Anticommuting sets for the transverse-field Ising model on an infinite chain of corner-sharing squares

Each site has a spin ½ with Pauli matrices X, Y, Z, and a string is a product of these. H is the sum of h over all shifts of the site numbers by multiples of 3. Enclose the ground-state energy per cell, e₀, for
  (a) h = Z₁Z₂ + Z₁Z₃ + Z₂Z₄ + Z₃Z₄ − 3X₁ − 3X₂ − 3X₃
  (b) h = 4Z₁Z₂ + 4Z₁Z₃ + 2Z₂Z₄ + 2Z₃Z₄ − 3X₁ − X₂ − X₃
  (c) h = Z₁Z₂ + Z₁Z₃ + Z₂Z₄ + Z₃Z₄ − X₁ − X₂ − X₃

Bounds are rounded outwards (lower ones down, upper ones up). Percentages come from the rounded numbers as printed.

(a) Giving each term its own lowest eigenvalue, e₀ ≥ −13. After averaging the state over shifts, a string and its shifts have the same mean. These terms anticommute:
  Z₁Z₂ with X₁, X₂
  Z₁Z₃ with X₁, X₃
  Z₂Z₄ with X₂, X₄
  Z₃Z₄ with X₃, X₄
A sum Σ aP of mutually anticommuting strings squares to Σ a², so it is at least −√(Σ a²). Splitting the terms into such groups,
  −3X₁ + Z₁Z₂ ≥ −√(9 + 1) = −√10
  −3X₂ + Z₂Z₄ ≥ −√(9 + 1) = −√10
  −3X₃ + Z₁Z₃ ≥ −√(9 + 1) = −√10
  Z₃Z₄ ≥ −1
and e₀ ≥ −1 − 3√10 ≥ −10.4869.

Putting a = ⟨P⟩ gives Σ⟨P⟩² ≤ 1 on any such set. These inequalities can be added with weights, even where the sets overlap. The weighted sets
  2 × {Z₁Z₂, X₁}
  1 × {Z₁Z₂, X₂}
  2 × {Z₁Z₃, X₁}
  1 × {Z₁Z₃, X₃}
  3 × {Z₂Z₄, X₂}
  3 × {Z₃Z₄, X₃}
add up to 3⟨Z₁Z₂⟩² + 3⟨Z₁Z₃⟩² + 3⟨Z₂Z₄⟩² + 3⟨Z₃Z₄⟩² + 4⟨X₁⟩² + 4⟨X₂⟩² + 4⟨X₃⟩² ≤ 12. By Cauchy–Schwarz, with each squared coupling divided by its coefficient in that sum,
  ⟨h⟩² ≤ 12·(1/3 + 1/3 + 1/3 + 1/3 + 9/4 + 9/4 + 9/4) = 97,
so e₀ ≥ −√97 ≥ −9.8489.

For an upper bound, take the state (unnormalized, with Z = 1 on ↑), repeated every three sites:
  5|↑↑↑⟩ + 6|↑↑↓⟩ + 6|↑↓↑⟩ + 7|↑↓↓⟩ + 7|↓↑↑⟩ + 6|↓↑↓⟩ + 6|↓↓↑⟩ + 5|↓↓↓⟩ on sites 1, 2 and 3, with ⟨X₁⟩ = 71/73, ⟨Z₁⟩ = ⟨Z₂⟩ = ⟨Z₃⟩ = 0, ⟨X₂⟩ = ⟨X₃⟩ = 72/73, ⟨Z₁Z₂⟩ = ⟨Z₁Z₃⟩ = −12/73
A term's mean is the product of its parts' means in the blocks. This gives ⟨h⟩ = −12/73 − 12/73 − 3·(71/73) − 3·(72/73) − 3·(72/73) = −669/73 ≤ −9.1643.

Hence −9.8489 ≤ e₀ ≤ −9.1643, a gap of 7.5% of the trial energy's depth below the spectrum's mean (at 0). A ring of 12 sites gives −9.354 (uncertified).

(b) Term by term, e₀ ≥ −17. Grouping the terms,
  −3X₁ + 4Z₁Z₂ ≥ −√(9 + 16) = −5
  −X₂ + 2Z₂Z₄ ≥ −√(1 + 4) = −√5
  −X₃ + 4Z₁Z₃ ≥ −√(1 + 16) = −√17
  2Z₃Z₄ ≥ −2
and e₀ ≥ −7 − √5 − √17 ≥ −13.3592.

The weighted sets
  2 × {Z₁Z₂, X₁}
  2 × {Z₁Z₃, X₁}
  1 × {Z₂Z₄, X₂}
  1 × {Z₃Z₄, X₃}
add up to 2⟨Z₁Z₂⟩² + 2⟨Z₁Z₃⟩² + ⟨Z₂Z₄⟩² + ⟨Z₃Z₄⟩² + 4⟨X₁⟩² + ⟨X₂⟩² + ⟨X₃⟩² ≤ 6. By Cauchy–Schwarz,
  ⟨h⟩² ≤ 6·(16/2 + 16/2 + 4 + 4 + 9/4 + 1 + 1) = 339/2,
so e₀ ≥ −√678/2 ≥ −13.0193.

For an upper bound, take these blocks side by side, repeated every three sites:
  |↑⟩ + 7|↓⟩ on site 1, with ⟨X₁⟩ = 7/25, ⟨Z₁⟩ = −24/25
  7|↑⟩ + |↓⟩ on site 2, with ⟨X₂⟩ = 7/25, ⟨Z₂⟩ = 24/25
  7|↑⟩ + |↓⟩ on site 3, with ⟨X₃⟩ = 7/25, ⟨Z₃⟩ = 24/25
This gives ⟨h⟩ = 4·(−24/25)·(24/25) + 4·(−24/25)·(24/25) + 2·(24/25)·(−24/25) + 2·(24/25)·(−24/25) − 3·(7/25) − 7/25 − 7/25 = −12.4592.

Hence −13.0193 ≤ e₀ ≤ −12.4592, a gap of 4.5% of the trial energy's depth below the spectrum's mean (at 0). A ring of 12 sites gives −12.543.

(c) Term by term, e₀ ≥ −7. Grouping the terms,
  −X₁ + Z₁Z₂ ≥ −√(1 + 1) = −√2
  −X₂ + Z₂Z₄ ≥ −√(1 + 1) = −√2
  −X₃ + Z₁Z₃ ≥ −√(1 + 1) = −√2
  Z₃Z₄ ≥ −1
and e₀ ≥ −1 − 3√2 ≥ −5.2427.

The weighted sets
  2 × {Z₁Z₂, X₁}
  1 × {Z₁Z₂, X₂}
  2 × {Z₁Z₃, X₁}
  1 × {Z₁Z₃, X₃}
  3 × {Z₂Z₄, X₂}
  3 × {Z₃Z₄, X₃}
add up to 3⟨Z₁Z₂⟩² + 3⟨Z₁Z₃⟩² + 3⟨Z₂Z₄⟩² + 3⟨Z₃Z₄⟩² + 4⟨X₁⟩² + 4⟨X₂⟩² + 4⟨X₃⟩² ≤ 12. By Cauchy–Schwarz,
  ⟨h⟩² ≤ 12·(1/3 + 1/3 + 1/3 + 1/3 + 1/4 + 1/4 + 1/4) = 25,
so e₀ ≥ −5.

For an upper bound, take these blocks side by side, repeated every three sites:
  |↑⟩ + 7|↓⟩ on site 1, with ⟨X₁⟩ = 7/25, ⟨Z₁⟩ = −24/25
  4|↑⟩ + |↓⟩ on site 2, with ⟨X₂⟩ = 8/17, ⟨Z₂⟩ = 15/17
  4|↑⟩ + |↓⟩ on site 3, with ⟨X₃⟩ = 8/17, ⟨Z₃⟩ = 15/17
This gives ⟨h⟩ = (−24/25)·(15/17) + (−24/25)·(15/17) + (15/17)·(−24/25) + (15/17)·(−24/25) − 7/25 − 8/17 − 8/17 = −1959/425 ≤ −4.6094.

Hence −5 ≤ e₀ ≤ −4.6094, a gap of 8.5% of the trial energy's depth below the spectrum's mean (at 0). A ring of 12 sites gives −4.619.